Confining the equilibrium size of ¹Σu⁺ in two electrons on two charges 5/4

Two electrons move in the continuum around fixed point charges: X(1) and X(2) are a distance R apart. In atomic units Ĥ = h₁ + h₂ + 1/r₁₂ + C/R, with h = −∇²/2 − (5/4)/r_X(1) − (5/4)/r_X(2). Here C/R is the centres' exact repulsion, so C is 1.5625. The point group is D∞h, of whose rotations about the z axis only multiples of 45° are used to sort the states. E(R) is the lowest level in ¹Σu⁺ (transforming like z). Where is its minimum?

Bounds are rounded outwards (lower ones down, upper ones up), and each chord's constant term comes from its rounded slope. Gaps and the percentage come from the printed numbers, and the gaps are rounded up.

At each size, h is replaced by certified lower bounds on its levels, and 1/r₁₂ by the smaller (Q r₁₂ Q)⁻¹ on a set Q of orbital pairs. That is Bazley's lower bound on E, and it also gives a ρ below the next level. A normalized ψ of K correlated Gaussians gives the upper bound λ, with residual r = (Ĥ − λ)ψ. For a shift c that makes Ĥ + c positive, (Ĥ − E)(Ĥ − ρ)/(Ĥ + c) ≥ 0. This weighted form of Temple's inequality puts E within the gap μ(ρ + c)/(ρ − λ) of λ, for a certified μ ≥ ⟨r|(Ĥ + c)⁻¹|r⟩, rounded up far enough to cover the rounding of λ. An uncertified scan with a small basis locates the well and guides the choice of sizes. At R = 2.85, where ρ = −0.939 and c = 4.352:

K | λ | weighted gap
8 | −1.173 | 0.0130·3.413/0.234 ≤ 0.190
16 | −1.1792 | 0.00233·3.413/0.2402 ≤ 0.0332
32 | −1.18022 | 0.000261·3.413/0.24122 ≤ 0.00370
64 | −1.180325 | 2.00×10⁻⁵·3.413/0.241325 ≤ 0.000283
128 | −1.1803322 | 2.23×10⁻⁶·3.413/0.2413322 ≤ 0.0000316
256 | −1.18033292 | 3.18×10⁻⁷·3.413/0.24133292 ≤ 0.00000450

The well's lowest upper bound is U = −1.18033292, at R = 2.85. Other sizes, each with its own c, can do with fewer Gaussians where they lie well above that:

R | Bazley | ρ | K | λ | weighted gap | best lower bound L | seconds
0.6 | −0.1610 | −0.029 | 8 | −0.146 | 0.0173·6.367/0.117 ≤ 0.942 | −0.1610 | 11
1.4 | −1.0671 | −0.869 | 32 | −1.0443 | 0.000451·3.915/0.1753 ≤ 0.0101 | −1.0544 | 11
2.1 | −1.1898 | −0.936 | 64 | −1.157668 | 2.69×10⁻⁵·3.42/0.221668 ≤ 0.000416 | −1.158084 | 13
2.5 | −1.2097 | −0.940 | 64 | −1.176306 | 2.26×10⁻⁵·3.335/0.236306 ≤ 0.000319 | −1.176625 | 12
2.69 | −1.2138 | −0.941 | 128 | −1.1795585 | 2.85×10⁻⁶·3.379/0.2385585 ≤ 0.0000404 | −1.1795989 | 21
2.78 | −1.2141 | −0.939 | 256 | −1.18018726 | 3.50×10⁻⁷·3.399/0.24118726 ≤ 0.00000494 | −1.18019220 | 46
2.82 | −1.2139 | −0.939 | 256 | −1.18030504 | 2.48×10⁻⁷·3.407/0.24130504 ≤ 0.00000351 | −1.18030855 | 52
2.835 | −1.2143 | −0.939 | 256 | −1.18032527 | 3.39×10⁻⁷·3.41/0.24132527 ≤ 0.00000480 | −1.18033007 | 48
2.85 | −1.2141 | −0.939 | 256 | −1.18033292 | 3.18×10⁻⁷·3.413/0.24133292 ≤ 0.00000450 | −1.18033742 | 43
2.869 | −1.2140 | −0.939 | 256 | −1.18032490 | 3.25×10⁻⁷·3.417/0.24132490 ≤ 0.00000461 | −1.18032951 | 45
2.885 | −1.2145 | −0.939 | 256 | −1.18030317 | 3.06×10⁻⁷·3.42/0.24130317 ≤ 0.00000434 | −1.18030751 | 52
2.925 | −1.2143 | −0.939 | 256 | −1.18019095 | 3.80×10⁻⁷·3.427/0.24119095 ≤ 0.00000540 | −1.18019635 | 50
3.02 | −1.2134 | −0.938 | 128 | −1.1796155 | 1.68×10⁻⁶·3.445/0.2416155 ≤ 0.0000240 | −1.1796395 | 21
3.25 | −1.2104 | −0.938 | 64 | −1.176705 | 1.85×10⁻⁵·3.282/0.238705 ≤ 0.000255 | −1.176960 | 12
3.8 | −1.1926 | −0.940 | 64 | −1.164104 | 1.99×10⁻⁵·3.349/0.224104 ≤ 0.000298 | −1.164402 | 12
5.2 | −1.1474 | −0.952 | 32 | −1.12156 | 0.000231·3.448/0.16956 ≤ 0.00470 | −1.12626 | 11
8.5 | −1.0754 | −0.972 | 32 | −1.0490 | 0.000221·3.545/0.0770 ≤ 0.0102 | −1.0592 | 9.7
15 | −1.0252 | −0.977 | 32 | −0.9964 | 9.93×10⁻⁵·3.619/0.0194 ≤ 0.0186 | −1.0150 | 10

Scaling lengths by R turns R²Ĥ into a kinetic energy plus R times a fixed potential, so R²E is concave and lies above its chords. Between sizes a and b, R²(E − U) is therefore at least its own chord less |U|(R − a)(b − R). Give each size with L > U the reach w = R√((L − U)/|U|), rounded down. By Cauchy–Schwarz, E stays above U between two sizes whose reaches add up to more than the step between them:

R | L − U | w | w + next w, against the step
0.6 | 1.01933292 | 0.557 | 1.014 > 0.8
1.4 | 0.12593292 | 0.457 | 0.745 > 0.7
2.1 | 0.02224892 | 0.288 | 0.428 > 0.4
2.5 | 0.00370792 | 0.14 | 0.207 > 0.19
2.69 | 0.00073402 | 0.067 | 0.0973 > 0.09
2.78 | 0.00014072 | 0.0303 | 0.0431 > 0.04
2.82 | 0.00002437 | 0.0128 | 0.0172 > 0.015
2.835 | 0.00000285 | 0.0044 | —
2.85 | −0.00000450 | no reach | —
2.869 | 0.00000341 | 0.00487 | 0.01817 > 0.016
2.885 | 0.00002541 | 0.0133 | 0.0447 > 0.04
2.925 | 0.00013657 | 0.0314 | 0.1045 > 0.095
3.02 | 0.00069342 | 0.0731 | 0.2461 > 0.23
3.25 | 0.00337292 | 0.173 | 0.614 > 0.55
3.8 | 0.01593092 | 0.441 | 1.551 > 1.4
5.2 | 0.05407292 | 1.11 | 3.83 > 3.3
8.5 | 0.12113292 | 2.72 | 8.33 > 6.5
15 | 0.16533292 | 5.61 | —

For small R, uniting the centres and dropping the electrons' repulsion (1s², charge 5/2) gives E ≥ −6.25 + 1.5625/R, which is at least −1.05 up to R = 0.3. Its reach there is 0.0996, and 0.6566 > 0.3 joins it to R = 0.6. Over R ≤ 15, then, E is lowest between R = 2.835 and 2.869 (±0.60%), which proves a local minimum. The chords there, rounded down to R²E ≥ 9.54805527 − 6.71415648R and 9.64143971 − 6.74692295R, keep E above −1.1803424 and −1.1803468, so that minimum is in [−1.1803468, −1.18033292]. Reaching R = 15 from there costs at least 0.16533292. The minimum is at least 0.3821532 above separated centres with one 1s electron on a charge 5/4 and one 1s electron on another charge 5/4 (−25/32 − 25/32 = −1.5625). Bazley's bounds alone first exceed U at R = 1.4 and 5.2, going outwards.